# A lower bound that keeps the on-site repulsion, by freezing one spin at a time: the out-of-plane π electrons of nitrous oxide with its N1–N2–O angle at 145°

Nitrous oxide (N₂O, SMILES [N-]=[N+]=O, with its heavy atoms numbered from the left), with its N1–N2–O angle set to 145°. Bond lengths in Å: N1–N2 1.11; N2–O 1.15. We keep 4 electrons in 3 atom-centred combinations of RHF/cc-pVDZ orbitals, and freeze the other 18. They are 1 = p(N1), 2 = p(N2), 3 = p(O). Only the Coulomb integrals (pp|qq) are kept, and the mean field of the others is included in h.

H = Σ h_pq E_pq + ½ Σ (pq|rs) (E_pq E_rs − δ_qr E_ps), where E_pq = a†_p↑ a_q↑ + a†_p↓ a_q↓. It is defined by these rounded integrals, in units of 10 millihartree, with h_pq = h_qp and (pq|rs) = (qp|rs) = (rs|pq). Any others are zero.
h11 = −156, h22 = −193, h33 = −188, h12 = −21, h13 = 4, h23 = −19
(11|11) = 74, (11|22) = 41, (11|33) = 24, (22|22) = 79, (22|33) = 40, (33|33) = 81

Proved bounds are rounded outwards, gaps and percentages come from the printed bounds, and a number after “at most” is rounded up. Means, estimates and other approximate numbers below are rounded one at a time, so a list of them can miss its exact total in the last digit, and one that shows as zero may just be small.

The aim is to bound the lowest energy E of 4 electrons from below, by an argument whose matrices have only one row for each orbital. Write n1 = E_11, T12 = E_12 + E_21 and so on, and |A|² = A†A.

## A trial state

For an upper bound use a Gutzwiller state ψ. Start from the determinant with these molecular orbitals, given as unnormalized combinations of orbitals 1 to 3:
two electrons in each of (20, 14, 1) and (−4, 5, 20)
Expand it in occupations of the original orbitals, and multiply each term by g_p for every doubly occupied p, with g = (0.5, 0.95, 0.55).
Summing exactly over its 9 determinants gives, for the occupations and the main hops,
⟨n1⟩ ≈ 1.16, ⟨n2⟩ ≈ 1.18, ⟨n3⟩ ≈ 1.66, ⟨T12⟩ ≈ 1.56, ⟨T23⟩ ≈ 1.04
The one-electron part of H has the mean −777.308 and the repulsion 259.596, both rounded up, so E ≤ −517.71.

## Dropping the fluctuations

Measure the charges from round values near their means, δn = n − (1.1, 1.2, 1.7), and let W = ½ Σ (pp|qq) δn_p δn_q, summed over all p and q. Then
H − W = −399.295 − 21.6 n1 − 24.6 n2 − 16.4 n3 − 21 T12 + 4 T13 − 19 T23
Call the matrix of this one-electron operator F. Its eigenvalues, rounded down and checked exactly, are −48.79, −22.75 and 8.92. The Coulomb matrix (pp|qq) is positive definite, so dropping W and filling the lowest levels gives Onsager's bound, E ≥ −399.295 − 2·48.79 − 2·22.75 = −542.375.

That is about 24.67 below the upper bound, and ⟨W⟩ in ψ accounts for 19.28 of it, because hopping keeps the charges fluctuating:
⟨δn1²⟩ ≈ 0.32, ⟨δn2²⟩ ≈ 0.39, ⟨δn3²⟩ ≈ 0.24

## How much on-site repulsion can be kept

The next argument can handle on-site terms ½ u_p δn_p², so take as much of them out of W as leaves the rest a sum of squares. Then Σ u_p c_p² can't exceed Σ (pp|qq) c_p c_q for any charges c that add up to zero. The tightest limits from moving one charge between two orbitals, along with the tightest for each orbital, are
u1 + u2 ≤ 71, u2 + u3 ≤ 80
W is smallest on a pattern of charges near c = (−2, 3, −1), which gives the limit 4 u1 + 9 u2 + u3 ≤ 452.
Each unit of u_p gains about ½ ⟨δn_p²⟩, and the estimates here use unrounded values. Equal values can go up to about 32.2, for an estimated gain of 15.4. By this estimate, it is better to spend where the fluctuation is largest for its coefficient in these limits. Within the limits from every possible c, we maximize a weighted sum of the √(u_p + ū), where ū is the limit for equal values. We try weighting by the fluctuations, and then by how fast each u_p raises the next argument's bound, and keep the u with the higher bound. Tuning numerically gives
u = (48, 21, 57), with an estimated gain of 18.8.
The δn add up to zero, so eliminate δn3 from W′ = W − ½ Σ u_p δn_p² and complete the square in each of the others in turn. The weights are about 1.0 and 0.75, both positive, so W′ ≥ 0, and dropping it leaves a Hubbard model.

## Freezing one spin at a time

Let z_p = n_p − 1 and s_pσ = 2 a†_pσ a_pσ − 1, which is ±1. Then ½ u_p z_p² = Δ_p (1 + s_p↑ s_p↓), with Δ = u/4. Following Langer and Mattis, give half of this interaction to each spin. The up electrons then move in a potential ±Δ_p that the down electrons set:
K↑ = Σ M_pq (a†_p↑ a_q↑ − ½ δ_pq), with M_pq = f_pq + δ_pq Δ_p s_p↓,
and likewise for K↓. Off the diagonal, f = F. On it, f_pp = F_pp − u_p z̄_p − μ − v_p, where z̄ = z − δn is roughly the mean of z, and μ is a chemical potential, which is tuned, and usually puts zero between the filled and empty eigenvalues of f, or near a half-filled one. The terms v_p z_p are held back to cancel ones that the squares will produce, so v is adjusted to match those, both before and after the squares are rounded. Take
Δ = (12, 5.25, 14.25)
z̄ = (0.1, 0.2, 0.7)
μ = −12
v = (−2.6, −0.9, −10.2)
Then f has the diagonal (−11.8, −15.9, −34.1). The constant gains tr F + Σ Δ + ½ Σ u z̄² + μ Σ z, and becomes −399.295 − 62.6 + 31.5 + 14.625 − 12 = −427.77. So
H ≥ K↑ + K↓ − 427.77 − 2.6 z1 − 0.9 z2 − 10.2 z3

For two vectors χ and φ, let C = Σ χ_p a_p↑ and B = Σ (Mφ)_p a_p↑. The s_p↓ commute with every a_q↑, so B†B + BB† is just |Mφ|², and the terms with six fermion operators cancel between these two squares:
|wC + B|² + |wC† − B†|² = w² |χ|² + |Mφ|² + w ([C†, B] + [B†, C])
If the χ and φ run over dual bases, the commutators add up to 4K↑. Since s² = 1, |Mφ|² = φ·Qφ + 2 Σ Δ_p φ_p (fφ)_p s_p↓, where Q = f² + Δ². So, dividing by 4w and adding the two spins,
K↑ + K↓ ≥ −Σ (w |χ|² + φ·Qφ/w)/2 − Σ r_p z_p, with r_p = Δ_p Σ φ_p (fφ)_p/w,
where the unlabelled sums run over the basis, and each member has its own w > 0. Call the first sum the cost. The lower triangle of Q, rounded, is
1: 740
2: 506, 1082
3: 215, 866, 1743

## Choosing the basis

The simplest choice makes χ = φ each orbital in turn, with w = √Q_pp. The cost is then about 27.2 + 32.9 + 41.7 = 101.8, which would give about −529.6 if the terms in z still cancelled. That wastes the off-diagonal part of Q. Replacing the basis vector φ⁽ᵏ⁾ by φ⁽ᵏ⁾ − x φ⁽ʲ⁾, and χ⁽ʲ⁾ by χ⁽ʲ⁾ + x χ⁽ᵏ⁾, keeps the bases dual. To second order it is best at x = Q_jk/(w_j (w_j + w_k)), where it gains Q_jk²/(2 w_j w_k (w_j + w_k)). These are the pairs with a Q_jk that is not rounded to zero, or the twelve largest if there are more, worked out from the unrounded Q.

| j, k | x | estimated gain |
| --- | --- | --- |
| 1, 2 | 0.31 | 2.38 |
| 1, 3 | 0.11 | 0.30 |
| 2, 3 | 0.35 | 3.66 |

No basis can bring the cost below the trace of √Q, which is about 94.7. That is reached when Σ w χχᵀ = √Q, so take the χ from completing squares in √Q, which to first order gives the x above. We choose the basis before the last adjustment of v, and so with a Q slightly different from the one shown. The dual vectors φ form a triangular matrix. Round it to one decimal, move entries below its diagonal by 0.1 where that lowers the cost, and drop those that gain almost nothing. The χ are then the exact duals of the φ, and are shown rounded. Each w is near √(φ·Qφ/|χ|²), and each cost (w |χ|² + φ·Qφ/w)/2 is rounded up.

| φ | χ | φ·Qφ | w | cost |
| --- | --- | --- | --- | --- |
| (1, 0, 0) | (1, 0.3, 0.05) | 740 | 26 | 28.44 |
| (−0.3, 1, 0) | (0, 1, 0.5) | 846 | 26 | 32.52 |
| (0.1, −0.5, 1) | (0, 0, 1) | 1147.4 | 34 | 33.88 |

They give r ≈ (−2.558, −0.923, −10.143). Since |z_p| ≤ 1, what is left of Σ (v_p − r_p) z_p is at least −0.13. Hence
E ≥ −427.77 − 28.44 − 32.52 − 33.88 − 0.13 = −522.74
which closes 80% of the gap between Onsager's bound and the upper bound.

## Where the slack is

The lower bound is at most 5.03 below the upper bound. Evaluating each nonnegative part in ψ shows where that slack lies.

| part | slack |
| --- | --- |
| W′, the repulsion that was dropped | 0.48 |
| the squares of the first row | 0.91 |
| the squares of the second row | 0.91 |
| the squares of the third row | 2.62 |
| rounding, and the leftover terms in z | 0.11 |

## Result

So −522.74 ≤ E ≤ −517.71 is proved for this Hamiltonian. The window is 5.03 wide (about 50 millihartree). Diagonalizing in floating point gives E ≈ −517.78, which isn't part of the proof.

# The same method for two S–H σ bonds of hydrogen sulfide with its S–H2 and S–H3 bonds stretched to 1.55 Å

Hydrogen sulfide (H₂S, SMILES S), with its S–H2 and S–H3 bonds stretched from 1.33 to 1.55 Å. We keep 4 electrons in 4 atom-centred combinations of RHF/cc-pVDZ orbitals, and freeze the other 14. They are 1 = sp(S→H2), 2 = s(H2), 3 = sp(S→H3), 4 = s(H3). Only the Coulomb integrals (pp|qq) and the larger exchange integrals (pq|pq) are kept, and the mean field of the others is included in h.

H = Σ h_pq E_pq + ½ Σ (pq|rs) (E_pq E_rs − δ_qr E_ps), where E_pq = a†_p↑ a_q↑ + a†_p↓ a_q↓. It is defined by these rounded integrals, in units of 10 millihartree, with h_pq = h_qp and (pq|rs) = (qp|rs) = (rs|pq). Any others are zero.
h11 = −165, h22 = −143, h33 = −165, h44 = −143, h12 = −23, h13 = −5, h14 = −4, h23 = −4, h24 = −2, h34 = −23
(11|11) = 57, (11|22) = 39, (11|33) = 47, (11|44) = 30, (22|22) = 75, (22|33) = 30, (22|44) = 23, (33|33) = 57, (33|44) = 39, (44|44) = 75
(13|13) = 4

The aim is to bound the lowest energy E of 4 electrons from below, by an argument whose matrices have only one row for each orbital.

## A trial state

For an upper bound use a Gutzwiller state ψ. Start from the determinant with these molecular orbitals, given as unnormalized combinations of orbitals 1 to 4:
two electrons in each of (43, 50, 1, −1) and (1, −1, 43, 50)
Expand it in occupations of the original orbitals, and multiply each term by g_p for every doubly occupied p, with g = (1, 0.55, 1, 0.55).
Summing exactly over its 36 determinants gives, for the occupations and the main hops,
⟨n1⟩ ≈ 1.10, ⟨n2⟩ ≈ 0.90, ⟨n3⟩ ≈ 1.10, ⟨n4⟩ ≈ 0.90, ⟨T12⟩ ≈ 1.90, ⟨T13⟩ ≈ 0.09, ⟨T34⟩ ≈ 1.90
The one-electron part of H has the mean −708.36 and the repulsion 228.54, both rounded up, so E ≤ −479.82.

## Dropping the fluctuations

Measure the charges from round values near their means, δn = n − (1.1, 0.9, 1.1, 0.9), and let W = ½ Σ (pp|qq) δn_p δn_q, summed over all p and q. Each exchange integral contributes ½ (pq|pq)(T_pq² − n_p − n_q) to H. Centre its square in the same way, and let
X = 2(T13 − 0.1)²
Then
H − W − X = −341.86 − 19 n1 − 16.4 n2 − 19 n3 − 16.4 n4 − 23 T12 − 4.6 T13 − 4 T14 − 4 T23 − 2 T24 − 23 T34
Its eigenvalues, rounded down and checked exactly, are −48.13, −33.4, 4.6 and 6.12. The Coulomb matrix (pp|qq) is positive definite, so dropping W and X and filling the lowest levels gives Onsager's bound, E ≥ −341.86 − 2·48.13 − 2·33.4 = −504.92.

That is about 25.10 below the upper bound, and ⟨W⟩ in ψ accounts for 19.12 of it, because hopping keeps the charges fluctuating:
⟨δn1²⟩ ≈ 0.35, ⟨δn2²⟩ ≈ 0.35, ⟨δn3²⟩ ≈ 0.35, ⟨δn4²⟩ ≈ 0.35

## How much on-site repulsion can be kept

The next argument can handle on-site terms ½ u_p δn_p², so take as much of them out of W as leaves the rest a sum of squares. Then Σ u_p c_p² can't exceed Σ (pp|qq) c_p c_q for any charges c that add up to zero. The tightest limits from moving one charge between two orbitals, along with the tightest for each orbital, are
u1 + u2 ≤ 54, u1 + u3 ≤ 20, u3 + u4 ≤ 54
W is smallest on a pattern of charges near c = (4, −1, −4, 1), which gives the limit 16 u1 + u2 + 16 u3 + u4 ≤ 280.
Equal values can go up to about 8.2, for an estimated gain of 5.8. Tuning numerically gives
u = (3, 39, 3, 39), with an estimated gain of 14.9.
With these values, the rest of W is smallest on a pattern of charges near c = (3, −2, −3, 2), which gives the limit 9 u1 + 4 u2 + 9 u3 + 4 u4 ≤ 380.
The δn add up to zero, so eliminate δn4 from W′ = W − ½ Σ u_p δn_p² and complete the square in each of the others in turn. The weights are about 15, 4.9 and 0.74, all positive, so W′ ≥ 0, and dropping it leaves a Hubbard model.

## Freezing one spin at a time

Take
Δ = (0.75, 9.75, 0.75, 9.75)
z̄ = (0.1, −0.1, 0.1, −0.1)
μ = −16
v = (−0.1, 1, −0.1, 1.2)
Then f has the diagonal (−3.2, 2.5, −3.2, 2.3). The constant gains tr F + Σ Δ + ½ Σ u z̄² + μ Σ z, and becomes −341.86 − 70.8 + 21 + 0.42 = −391.24. So
H ≥ K↑ + K↓ − 391.24 − 0.1 z1 + z2 − 0.1 z3 + 1.2 z4

The lower triangle of Q, rounded, is
1: 577
2: 43, 650
3: 213, 155, 577
4: 155, 174, 47, 649

## Choosing the basis

The simplest choice makes χ = φ each orbital in turn, with w = √Q_pp. The cost is then about 24.0 + 25.5 + 24.0 + 25.5 = 99.0, which would give about −490.2 if the terms in z still cancelled. That wastes the off-diagonal part of Q. These are the pairs with a Q_jk that is not rounded to zero, or the twelve largest if there are more, worked out from the unrounded Q.

| j, k | x | estimated gain |
| --- | --- | --- |
| 1, 2 | 0.04 | 0.03 |
| 1, 3 | 0.18 | 0.82 |
| 1, 4 | 0.13 | 0.40 |
| 2, 3 | 0.12 | 0.39 |
| 2, 4 | 0.13 | 0.46 |
| 3, 4 | 0.04 | 0.04 |

No basis can bring the cost below the trace of √Q, which is about 96.9. That is reached when Σ w χχᵀ = √Q, so take the χ from completing squares in √Q, which to first order gives the x above.

| φ | χ | φ·Qφ | w | cost |
| --- | --- | --- | --- | --- |
| (1, 0, 0, 0) | (1, 0, 0.2, 0.1) | 577 | 23 | 24.62 |
| (0, 1, 0, 0) | (0, 1, 0.1, 0.1) | 650.3 | 25 | 25.76 |
| (−0.2, −0.1, 1, 0) | (0, 0, 1, 0) | 492 | 22 | 22.19 |
| (−0.1, −0.1, 0, 1) | (0, 0, 0, 1) | 596.5 | 24 | 24.43 |

They give r ≈ (−0.089, 0.957, −0.064, 1.178). Since |z_p| ≤ 1, what is left of Σ (v_p − r_p) z_p is at least −0.12. Hence
E ≥ −391.24 − 24.62 − 25.76 − 22.19 − 24.43 − 0.12 = −488.36
which closes 66% of the gap between Onsager's bound and the upper bound.

## Where the slack is

The lower bound is at most 8.54 below the upper bound.

| part | slack |
| --- | --- |
| W′, the repulsion that was dropped | 4.26 |
| X, the exchange squares | 1.98 |
| the squares of the first row | 0.83 |
| the squares of the second row | 0.28 |
| the squares of the third row | 0.77 |
| the squares of the fourth row | 0.29 |
| rounding, and the leftover terms in z | 0.13 |

## Result

So −488.36 ≤ E ≤ −479.82 is proved for this Hamiltonian. The window is 8.54 wide (about 85 millihartree). Diagonalizing in floating point gives E ≈ −480.03, which isn't part of the proof.

# The same method for two C–N π bonds and one lone pair of cyanogen

Cyanogen (C₂N₂, SMILES N#CC#N, with its heavy atoms numbered from the left). Bond lengths in Å: N1–C2, C3–N4 1.15. We keep 6 electrons in 5 atom-centred combinations of RHF/6-31G* orbitals, and freeze the other 20. They are 1 = sp(N4), 2 = p(N1), 3 = p(C2), 4 = p(C3), 5 = p(N4). Only the Coulomb integrals (pp|qq) and the larger exchange integrals (pq|pq) are kept, and the mean field of the others is included in h.

H = Σ h_pq E_pq + ½ Σ (pq|rs) (E_pq E_rs − δ_qr E_ps), where E_pq = a†_p↑ a_q↑ + a†_p↓ a_q↓. It is defined by these rounded integrals, in millihartree, with h_pq = h_qp and (pq|rs) = (qp|rs) = (rs|pq). Any others are zero.
h11 = −2716, h22 = −1532, h33 = −1727, h44 = −2024, h55 = −2511, h23 = −205, h24 = 38, h25 = −10, h34 = −154, h35 = 38, h45 = −205
(11|11) = 771, (11|22) = 131, (11|33) = 180, (11|44) = 328, (11|55) = 666, (22|22) = 758, (22|33) = 390, (22|44) = 201, (22|55) = 142, (33|33) = 655, (33|44) = 329, (33|55) = 201, (44|44) = 655, (44|55) = 390, (55|55) = 758
(15|15) = 93

The aim is to bound the lowest energy E of 6 electrons from below, by an argument whose matrices have only one row for each orbital.

## A trial state

For an upper bound use a Gutzwiller state ψ. Start from the determinant with these molecular orbitals, given as unnormalized combinations of orbitals 1 to 5:
two electrons in each of (1, 0, 0, 0, 0), (0, 10, 7, 1, −1) and (0, −1, 1, 7, 10)
Expand it in occupations of the original orbitals, and multiply each term by g_p for every doubly occupied p, with g = (1, 0.5, 1, 1, 0.5).
Summing exactly over its 36 determinants gives, for the occupations and the main hops,
⟨n1⟩ ≈ 2.00, ⟨n2⟩ ≈ 1.01, ⟨n3⟩ ≈ 0.99, ⟨n4⟩ ≈ 0.99, ⟨n5⟩ ≈ 1.01, ⟨T15⟩ ≈ 0.00, ⟨T23⟩ ≈ 1.83, ⟨T34⟩ ≈ 0.48, ⟨T45⟩ ≈ 1.83
The one-electron part of H has the mean −14048.7 and the repulsion 5166.3, both rounded up, so E ≤ −8882.4.

## Dropping the fluctuations

Measure the charges from round values near their means, δn = n − (2, 1, 1, 1, 1), and let W = ½ Σ (pp|qq) δn_p δn_q, summed over all p and q. Each exchange integral contributes ½ (pq|pq)(T_pq² − n_p − n_q) to H. Centre its square in the same way, and let
X = 46.5 T15²
Then
H − W − X = −7218 − 301 n1 − 158 n2 − 119.5 n3 − 120.5 n4 − 113.5 n5 − 205 T23 + 38 T24 − 10 T25 − 154 T34 + 38 T35 − 205 T45
Its eigenvalues, rounded down and checked exactly, are −390, −301.4, −301, −30.7 and 210.4. The Coulomb matrix (pp|qq) is positive definite, so dropping W and X and filling the lowest levels gives Onsager's bound, E ≥ −7218 − 2·390 − 2·301.4 − 2·301 = −9202.8.

That is about 320.4 below the upper bound, and ⟨W⟩ in ψ accounts for 223.2 of it, because hopping keeps the charges fluctuating:
⟨δn1²⟩ ≈ 0.00, ⟨δn2²⟩ ≈ 0.33, ⟨δn3²⟩ ≈ 0.35, ⟨δn4²⟩ ≈ 0.35, ⟨δn5²⟩ ≈ 0.33

## How much on-site repulsion can be kept

The next argument can handle on-site terms ½ u_p δn_p², so take as much of them out of W as leaves the rest a sum of squares. Then Σ u_p c_p² can't exceed Σ (pp|qq) c_p c_q for any charges c that add up to zero. The tightest limits from moving one charge between two orbitals, along with the tightest for each orbital, are
u1 + u5 ≤ 197, u2 + u3 ≤ 633, u3 + u4 ≤ 652, u4 + u5 ≤ 633
Equal values can go up to about 93, for an estimated gain of 64. Tuning numerically gives
u = (0, 516, 88, 300, 96), with an estimated gain of 170.
With these values, the rest of W is smallest on a pattern of charges near c = (−1, −2, 2, −1, 2), which gives the limit u1 + 4 u2 + 4 u3 + u4 + 4 u5 ≤ 3186.
The δn add up to zero, so eliminate δn5 from W′ = W − ½ Σ u_p δn_p² and complete the square in each of the others in turn. The weights are about 51, 309, 7.8 and 4.2, all positive, so W′ ≥ 0, and dropping it leaves a Hubbard model.

## Freezing one spin at a time

Take
Δ = (0, 129, 22, 75, 24)
z̄ = (1, 0, 0, 0, 0)
μ = −154
v = (0, −5, −0.5, −7.5, 0.5)
Then f has the diagonal (−147, 1, 35, 41, 40). The constant gains tr F + Σ Δ + ½ Σ u z̄² + μ Σ z, and becomes −7218 − 812.5 + 250 − 154 = −7934.5. So
H ≥ K↑ + K↓ − 7934.5 − 5 z2 − 0.5 z3 − 7.5 z4 + 0.5 z5

The lower triangle of Q, rounded, is
1: 21609
2: 0, 60211
3: 0, −13612, 68894
4: 0, 35216, −27284, 74491
5: 0, −15990, 36470, −22837, 45745

## Choosing the basis

The simplest choice makes χ = φ each orbital in turn, with w = √Q_pp. The cost is then about 147 + 245 + 262 + 273 + 214 = 1141, which would give about −9076 if the terms in z still cancelled. That wastes the off-diagonal part of Q. These are the pairs with a Q_jk that is not rounded to zero, or the twelve largest if there are more, worked out from the unrounded Q.

| j, k | x | estimated gain |
| --- | --- | --- |
| 2, 3 | −0.11 | 2.8 |
| 2, 4 | 0.28 | 17.9 |
| 2, 5 | −0.14 | 5.3 |
| 3, 4 | −0.19 | 9.7 |
| 3, 5 | 0.29 | 24.9 |
| 4, 5 | −0.17 | 9.2 |

No basis can bring the cost below the trace of √Q, which is about 1077. That is reached when Σ w χχᵀ = √Q, so take the χ from completing squares in √Q, which to first order gives the x above.

| φ | χ | φ·Qφ | w | cost |
| --- | --- | --- | --- | --- |
| (1, 0, 0, 0, 0) | (1, 0, 0, 0, 0) | 21609 | 147 | 147 |
| (0, 1, 0, 0, 0) | (0, 1, −0.1, 0.32, −0.162) | 60211 | 230 | 261.9 |
| (0, 0.1, 1, 0, 0) | (0, 0, 1, −0.2, 0.32) | 66774 | 242 | 276.2 |
| (0, −0.3, 0.2, 1, 0) | (0, 0, 0, 1, −0.1) | 52256 | 227 | 229.8 |
| (0, 0.1, −0.3, 0.1, 1) | (0, 0, 0, 0, 1) | 26803 | 164 | 163.8 |

They give r ≈ (0.00, −5.44, 0.00, −7.30, 1.04). Since |z_p| ≤ 1, what is left of Σ (v_p − r_p) z_p is at least −1.7. Hence
E ≥ −7934.5 − 147 − 261.9 − 276.2 − 229.8 − 163.8 − 1.7 = −9014.9
which closes 59% of the gap between Onsager's bound and the upper bound.

## Where the slack is

The lower bound is at most 132.5 below the upper bound.

| part | slack |
| --- | --- |
| W′, the repulsion that was dropped | 53.0 |
| X, the exchange squares | 46.0 |
| the squares of the first row | 0.0 |
| the squares of the second row | 7.9 |
| the squares of the third row | 8.9 |
| the squares of the fourth row | 9.2 |
| the squares of the fifth row | 5.4 |
| rounding, and the leftover terms in z | 1.9 |
| rounding of the total and of the rows above | 0.2 |

## Result

So −9014.9 ≤ E ≤ −8882.4 is proved for this Hamiltonian. The window is 132.5 millihartree wide. Diagonalizing in floating point gives E ≈ −8885.6, which isn't part of the proof.